Quantum Max Cut on a graph with 8 vertices and 12 edges

On 8 qubits, hᵢⱼ = (1 − SWAPᵢⱼ)/2 projects on a singlet. Bound the top eigenvalue λ of Σ hᵢⱼ over the 12 edges 1–2, 1–7, 2–3, 2–6, 3–4, 3–8, 4–5, 5–6, 5–7, 5–8, 6–7, 7–8.

Bounds are rounded outwards (lower ones down, upper ones up). Percentages come from the printed bounds, and the share of λ that the matching achieves is rounded down.

Any state's score bounds λ from below. A maximum cut, {1,4,6,8} | {2,3,5,7}, misses 2–3, 5–7, and scores 10/2 as a product state. Singlets on the matching 1–7, 2–6, 3–8, 4–5 leave 1/4 on the other edges, and score 4 + 8/4 = 6.

From above, a star of d edges has Σh ≤ (d+1)/2, so the positive parts of 2⟨h⟩ − 1 form a fractional matching. Its dual, yᵢ + yⱼ ≥ 1 with y = 1/2 on every vertex, gives λ ≤ (12 + 4)/2 = 8.

Squares of Hermitian operators are nonnegative, and expand by h² = h and {hᵢⱼ, hᵢₖ} = (hᵢⱼ + hᵢₖ − hⱼₖ)/2. Images are under (1 4)(2 3)(5 7)(6 8).
  (5 − 3(h₁₂ + h₂₆) − h₂₃)² = 25 − 15(h₁₂ + h₂₆) − 6h₂₃ − 1.5(h₁₃ + h₃₆) − 4.5h₁₆, weight 3, 2 images
  (7 − 4(h₁₂ + h₂₆) − 2h₂₃)² = 49 − 28(h₁₂ + h₂₆) − 16h₂₃ − 4(h₁₃ + h₃₆) − 8h₁₆, weight 2, 2 images
  (4 − 2(h₁₇ + h₆₇ + h₇₈) − h₅₇)² = 16 − 7(h₁₇ + h₆₇ + h₇₈) − 4h₅₇ − (h₁₅ + h₅₆ + h₅₈) − 2(h₁₆ + h₁₈ + h₆₈), weight 3, 2 images
  (9 − 5h₁₇ − 2h₅₇ − 4(h₆₇ + h₇₈))² = 81 − 40h₁₇ − 19h₅₇ − 34(h₆₇ + h₇₈) − 5h₁₅ − 10(h₁₆ + h₁₈) − 4(h₅₆ + h₅₈) − 8h₆₈, weight 2, 2 images
The weighted sum is ≥ 0, with constant 2×3×25 + 2×2×49 + 2×3×16 + 2×2×81 = 766. Dropping non-edges, each coefficient of −h should reach 101:
  1–2, 3–4: 3×15 + 2×28 = 101
  1–7, 4–5: 3×7 + 2×40 = 101
  2–3: 2×3×6 + 2×2×16 = 100, short by 1
  2–6, 3–8: 3×15 + 2×28 = 101
  5–6, 7–8: 3×1 + 3×7 + 2×4 + 2×34 = 100, short by 1 each
  5–7: 2×3×4 + 2×2×19 = 100, short by 1
  5–8, 6–7: 3×1 + 3×7 + 2×4 + 2×34 = 100, short by 1 each
Since h ≤ 1, λ ≤ (766 + 6)/101 < 7.6436.

Diagonalization certifies 7.10894 ≤ λ ≤ 7.10895. Measured from the lower end, the stars are 13% off and these squares 7.5%. At level k of a hierarchy, a semidefinite program finds the best sum of squares of degree-k polynomials in Paulis or swaps:
  Pauli level 1 (16 moments): λ ≤ 9.5157, 34% off
  swap level 1 (130 moments): λ ≤ 7.1545, 0.64% off
  Pauli level 2 (130 moments): λ ≤ 7.1157, 0.095% off
  swap level 1 plus products of two edges (332 moments, 0.2 s): λ ≤ 7.10895, <0.001% off

Uncertified ⟨h⟩ at swap level 1 (in brackets, the top eigenstate), for one edge of each symmetry class: 0.74 (0.77) on 1–2, 0.72 (0.71) on 1–7, 0.38 (0.32) on 2–3, 0.70 (0.70) on 2–6, 0.41 (0.38) on 5–6, 0.21 (0.17) on 5–7, 0.71 (0.74) on 5–8. The relaxation puts 7.509 on the 21 pairs within {1,2,3,5,6,7,8}, where a total spin ≥ 1/2 allows (7 − 1)(7 + 3)/8 = 7.5. That constraint with its symmetry images gives 7.1530, closing 3% of the gap.

Total spin 4 scores 0. For each lower total spin S, the top eigenvalue, and its bound from swap level 1 with ⟨hS²⟩ = S(S+1)⟨h⟩ imposed:
  S = 3, irrep [7,1], dimension 8 − 1 = 7: x/2 ≈ 2.707, where x² − 8x + 14 = 0; bound 2.813
  S = 2, irrep [6,2], dimension 28 − 8 = 20: 5.018; bound 5.122
  S = 1, irrep [5,3], dimension 56 − 28 = 28: 6.357; bound 6.541
  S = 0, irrep [4,4], dimension 70 − 56 = 14: 7.109; bound 7.132
Only S = 0 has a bound reaching λ.

By the printed squares alone, the matching achieves 6/7.6436 ≥ 78.4% of λ.